Positive operators on two qubits: is AB + BA ≥ 0?

X, Y, Z are Pauli matrices, and a string is a product of them. Show that A and B are nonnegative, and decide whether AB + BA ≥ 0, as it would be for numbers.
  (a) A = 6 + 2Z₁X₂ − 4Z₂ + X₁Z₂; B = 9 + 4X₂ + 4Z₁X₂ + X₁Z₂
  (b) A = 5 + Z₁X₂ + 2Z₂ + 2X₁Z₂; B = 4 − X₂ − 2Z₁X₂ + X₁Z₂
  (c) A = 6 − 4Z₁X₂ + 3Z₂ − X₁Z₂; B = 10 − X₂ + 4Z₁X₂ + 4X₁Z₂
  (d) A = 7 + 4Z₁X₂ + 3Z₂ − 2X₁Z₂; B = 8 + 4X₂ − 3Z₁X₂ + 2X₁Z₂

Bounds are rounded outwards (lower ones down, upper ones up).

(a) A sum Σ aP of mutually anticommuting strings squares to Σ a², so it is at least −√(Σ a²). Splitting the terms into such groups,
  2Z₁X₂ − 4Z₂ ≥ −√(4 + 16) = −2√5
  X₁Z₂ ≥ −1
and A ≥ 5 − 2√5 ≥ 0.52. Likewise
  4X₂ + X₁Z₂ ≥ −√(16 + 1) = −√17
  4Z₁X₂ ≥ −4
and B ≥ 5 − √17 ≥ 0.87. If A and B commuted, that would settle it. But AB − BA = −32iY₂ − 32iZ₁Y₂ + 8iX₁Y₂.

Anticommuting pairs drop out of the symmetric product: AB + BA = 126 + 16Z₁ + 12Y₁Y₂ + 84Z₁X₂ − 8X₁ − 72Z₂ + 30X₁Z₂ + 48X₂. The question is whether M = AB + BA = 126 + 2H is nonnegative, where H = 8Z₁ + 6Y₁Y₂ + 42Z₁X₂ − 4X₁ − 36Z₂ + 15X₁Z₂ + 24X₂.

Take the state (unnormalized, with Z = 1 on ↑):
  7|↑↑⟩ − 4|↑↓⟩ − 3|↓↑⟩ − |↓↓⟩ on sites 1 and 2, with ⟨X₁⟩ = −34/75, ⟨Z₁⟩ = 11/15, ⟨X₂⟩ = ⟨X₁Z₂⟩ = −2/3, ⟨Z₂⟩ = 41/75, ⟨Y₁Y₂⟩ = 38/75, ⟨Z₁X₂⟩ = −62/75
This gives ⟨H⟩ = 8·(11/15) + 6·(38/75) + 42·(−62/75) − 4·(−34/75) − 36·(41/75) + 15·(−2/3) + 24·(−2/3) = −69.68. Then ⟨M⟩ = 126 + 2·(−69.68) = −13.36, so the inequality is false. M's least eigenvalue (uncertified) is about −13.474.

(b) Grouping the terms,
  Z₁X₂ + 2Z₂ ≥ −√(1 + 4) = −√5
  2X₁Z₂ ≥ −2
and A ≥ 3 − √5 ≥ 0.76. Likewise
  −X₂ + X₁Z₂ ≥ −√(1 + 1) = −√2
  −2Z₁X₂ ≥ −2
and B ≥ 2 − √2 ≥ 0.58. But AB − BA = −4iY₂ − 8iZ₁Y₂ − 4iX₁Y₂.

Now AB + BA = 40 − 2Z₁ − 6Y₁Y₂ − 12Z₁X₂ + 4X₁ + 16Z₂ + 26X₁Z₂ − 10X₂. The question is whether M = AB + BA = 40 + 2H is nonnegative, where H = −Z₁ − 3Y₁Y₂ − 6Z₁X₂ + 2X₁ + 8Z₂ + 13X₁Z₂ − 5X₂.

Take the state:
  3|↑↑⟩ + 7|↑↓⟩ − |↓↑⟩ + 5|↓↓⟩ on sites 1 and 2, with ⟨X₁⟩ = 16/21, ⟨Z₁⟩ = ⟨X₂⟩ = 8/21, ⟨Z₂⟩ = −16/21, ⟨X₁Z₂⟩ = −19/21, ⟨Y₁Y₂⟩ = −11/21, ⟨Z₁X₂⟩ = 13/21
This gives ⟨H⟩ = −8/21 − 3·(−11/21) − 6·(13/21) + 2·(16/21) + 8·(−16/21) + 13·(−19/21) − 5·(8/21) = −436/21 ≤ −20.7619. Then ⟨M⟩ = 40 + 2·(−436/21) = −32/21 ≤ −1.5238, so the inequality is false. M's least eigenvalue is about −1.579.

(c) Grouping the terms,
  −4Z₁X₂ + 3Z₂ ≥ −√(16 + 9) = −5
  −X₁Z₂ ≥ −1
and A ≥ 0. Likewise
  −X₂ + 4X₁Z₂ ≥ −√(1 + 16) = −√17
  4Z₁X₂ ≥ −4
and B ≥ 6 − √17 ≥ 1.87. But AB − BA = −6iY₂ + 24iZ₁Y₂ + 2iX₁Y₂.

Now AB + BA = 80 + 8Z₁ − 40Y₁Y₂ − 32Z₁X₂ + 24X₁ + 60Z₂ + 28X₁Z₂ − 12X₂. The question is whether M = AB + BA = 80 + 4H is nonnegative, where H = 2Z₁ − 10Y₁Y₂ − 8Z₁X₂ + 6X₁ + 15Z₂ + 7X₁Z₂ − 3X₂.

Take the state:
  2|↑↑⟩ + 3|↑↓⟩ + |↓↑⟩ − 5|↓↓⟩ on sites 1 and 2, with ⟨X₁⟩ = −2/3, ⟨Z₁⟩ = −1/3, ⟨X₂⟩ = 2/39, ⟨Z₂⟩ = −29/39, ⟨X₁Z₂⟩ = 34/39, ⟨Y₁Y₂⟩ = 2/3, ⟨Z₁X₂⟩ = 22/39
This gives ⟨H⟩ = 2·(−1/3) − 10·(2/3) − 8·(22/39) + 6·(−2/3) + 15·(−29/39) + 7·(34/39) − 3·(2/39) = −821/39 ≤ −21.0512. Then ⟨M⟩ = 80 + 4·(−821/39) = −164/39 ≤ −4.2051, so the inequality is false. M's least eigenvalue is about −4.342.

(d) Grouping the terms,
  4Z₁X₂ + 3Z₂ ≥ −√(16 + 9) = −5
  −2X₁Z₂ ≥ −2
and A ≥ 0. Likewise
  4X₂ + 2X₁Z₂ ≥ −√(16 + 4) = −2√5
  −3Z₁X₂ ≥ −3
and B ≥ 5 − 2√5 ≥ 0.52. But AB − BA = 24iY₂ − 18iZ₁Y₂ − 16iX₁Y₂.

Now AB + BA = 80 + 32Z₁ + 28Y₁Y₂ + 22Z₁X₂ + 12X₁ + 48Z₂ − 4X₁Z₂ + 56X₂. The question is whether M = AB + BA = 80 + 2H is nonnegative, where H = 16Z₁ + 14Y₁Y₂ + 11Z₁X₂ + 6X₁ + 24Z₂ − 2X₁Z₂ + 28X₂.

Take the state:
  2|↑↑⟩ − 3|↑↓⟩ − |↓↑⟩ + 6|↓↓⟩ on sites 1 and 2, with ⟨X₁⟩ = ⟨Z₂⟩ = −4/5, ⟨Z₁⟩ = ⟨X₂⟩ = −12/25, ⟨X₁Z₂⟩ = 16/25, ⟨Y₁Y₂⟩ = −9/25, ⟨Z₁X₂⟩ = 0
This gives ⟨H⟩ = 16·(−12/25) + 14·(−9/25) + 6·(−4/5) + 24·(−4/5) − 2·(16/25) + 28·(−12/25) = −51.44. Then ⟨M⟩ = 80 + 2·(−51.44) = −22.88, so the inequality is false. M's least eigenvalue is about −23.367.